Sharing out the kinetic energy in H₅⁴⁺ as a centred trigonal pyramid

Nucleus 1 (charge 1) is at (0,0,0); nuclei 2–4 (charge 1) are at height z = 0, 4 from the z axis, at azimuths 0°, 120° and 240°; nucleus 5 (charge 1) is at (0,0,4). They are held fixed. An electron in ℝ³, at distances r₁, …, r₅ from them, has H = −½Δ − 1/r₁ − … − 1/r₅ in atomic units. How well do fragments of fewer than 5 nuclei bound its ground energy E from below?

Bounds are rounded outwards (lower ones down, upper ones up). Gaps, and the percentages of them closed, come from the printed bounds.

The point group C₃v makes the sites within {2–4} equivalent. The distances are
site | to 1 | to 2 | to 3 | to 4 | to 5
1 | 0 | 4 | 4 | 4 | 4
2 | 4 | 0 | 6.93 | 6.93 | 5.66
5 | 4 | 5.66 | 5.66 | 5.66 | 0

If H is an average of Hamiltonians with charges on fewer sites, E is at least the average of their ground energies, since H's ground state is a trial state for each of these fragments. If each fragment's weight is shared among its images under C₃v, it's enough to match the total charges 1 on {1}, 3 on {2–4} and 1 on {5}. Single atoms do best with charge 5 each and the weights 1/5, 3/5 and 1/5, which gives E ≥ −12.5. For more sites, a search with linear programs picks weights, and charges in steps of 0.5. Pairs are certified in spheroidal coordinates, larger fragments by Birman–Schwinger.

With nearest-neighbour pairs:
−½Δ − 3/r₁ − 4/r₂ (sites 4 apart) ≥ −8.751, weight 1/3
−½Δ − 4/r₂ ≥ −8, weight 5/12
−½Δ − 4/r₅ ≥ −8, weight 1/4
The charges add up: (1/3)(3) = 1 on {1}; (1/3)(4) + (5/12)(4) = 3 on {2–4}; (1/4)(4) = 1 on {5}. So E ≥ −(1/3)(8.751) − (5/12)(8) − (1/4)(8) ≥ −8.251.

With all pairs:
−½Δ − 2.5/r₁ − 2.5/r₅ (sites 4 apart) ≥ −3.754, weight 2/5
−½Δ − 2.5/r₂ − 2.5/r₃ (sites 6.93 apart) ≥ −3.487, weight 3/5
The charges add up: (2/5)(2.5) = 1 on {1}; (3/5)(5) = 3 on {2–4}; (2/5)(2.5) = 1 on {5}. So E ≥ −(2/5)(3.754) − (3/5)(3.487) ≥ −3.594.

With triples:
−½Δ − 1.5/r₁ − 1.5/r₂ − 1.5/r₅ (sites 4, 4, 5.66 apart) ≥ −1.899, weight 2/9
−½Δ − 2/r₁ − 2/r₂ − 2/r₅ ≥ −3.029, weight 1/3
−½Δ − 1.5/r₂ − 1.5/r₃ − 1.5/r₄ (sites 6.93, 6.93, 6.93 apart) ≥ −1.579, weight 4/9
The charges add up: (2/9)(1.5) + (1/3)(2) = 1 on {1}; (2/9)(1.5) + (1/3)(2) + (4/9)(4.5) = 3 on {2–4}; (2/9)(1.5) + (1/3)(2) = 1 on {5}. So E ≥ −(2/9)(1.899) − (1/3)(3.029) − (4/9)(1.579) ≥ −2.134.

With quadruples:
−½Δ − 1/r₁ − 1/r₂ − 1/r₃ − 1/r₄ (sites 4, 4, 4, 6.93, 6.93, 6.93 apart) ≥ −1.262, weight 1/4
−½Δ − 1.5/r₁ − 1.5/r₂ − 1.5/r₃ − 1.5/r₅ (sites 4, 4, 4, 6.93, 5.66, 5.66 apart) ≥ −2.286, weight 1/2
−½Δ − 1/r₂ − 1/r₃ − 1/r₄ − 1/r₅ (sites 6.93, 6.93, 5.66, 6.93, 5.66, 5.66 apart) ≥ −1.053, weight 1/4
The charges add up: (1/4)(1) + (1/2)(1.5) = 1 on {1}; (1/4)(3) + (1/2)(3) + (1/4)(3) = 3 on {2–4}; (1/2)(1.5) + (1/4)(1) = 1 on {5}. So E ≥ −(1/4)(1.262) − (1/2)(2.286) − (1/4)(1.053) ≥ −1.722.

All 5 nuclei together, with 15 Sturmian shells each, give −1.5180 ≤ E ≤ −1.5114 in 2.2 s. Gaps are measured from −1.5114.
fragments | site sets tried | lower | gap/(−E) | previous gap closed | added time
atoms | 3 | −12.5 | 727% | – | –
nearest-neighbour pairs | 2 | −8.251 | 446% | 39% | 0.1 s
all pairs | 4 | −3.594 | 138% | 69% | 0.1 s
triples | 4 | −2.134 | 41% | 70% | 9.4 s
quadruples | 3 | −1.722 | 14% | 66% | 10 s

By weight, the chosen pairs are 5.76 apart, against 5.38 over all 10 pairs. Searching again without one pair and its equivalents takes −3.594 to −4.928 for {2,3} and −3.627 for {1,5}. The pair bound lets each fragment choose its own state, with these uncertified moments:
state | ⟨−½Δ⟩ | ⟨1/r⟩ at 1 | ⟨1/r⟩ at 2–4 | ⟨1/r⟩ at 5
{1,5}, charges 2.5, 2.5 | 3.10 | 1.37 | – | 1.37
{2,3}, charges 2.5, 2.5 | 3.12 | – | 1.32 | –
all 5 | 0.47 | 0.931 | 0.255 | 0.287
On average they pay 3.11 of kinetic energy for 6.70 of attraction, where the real state pays 0.47 for 2.0.

The nuclei repel by at least 1.963, so the −2.134 from triples, unlike the atoms' bound, puts this geometry above −0.5, the energy of hydrogen and 4 distant bare nuclei.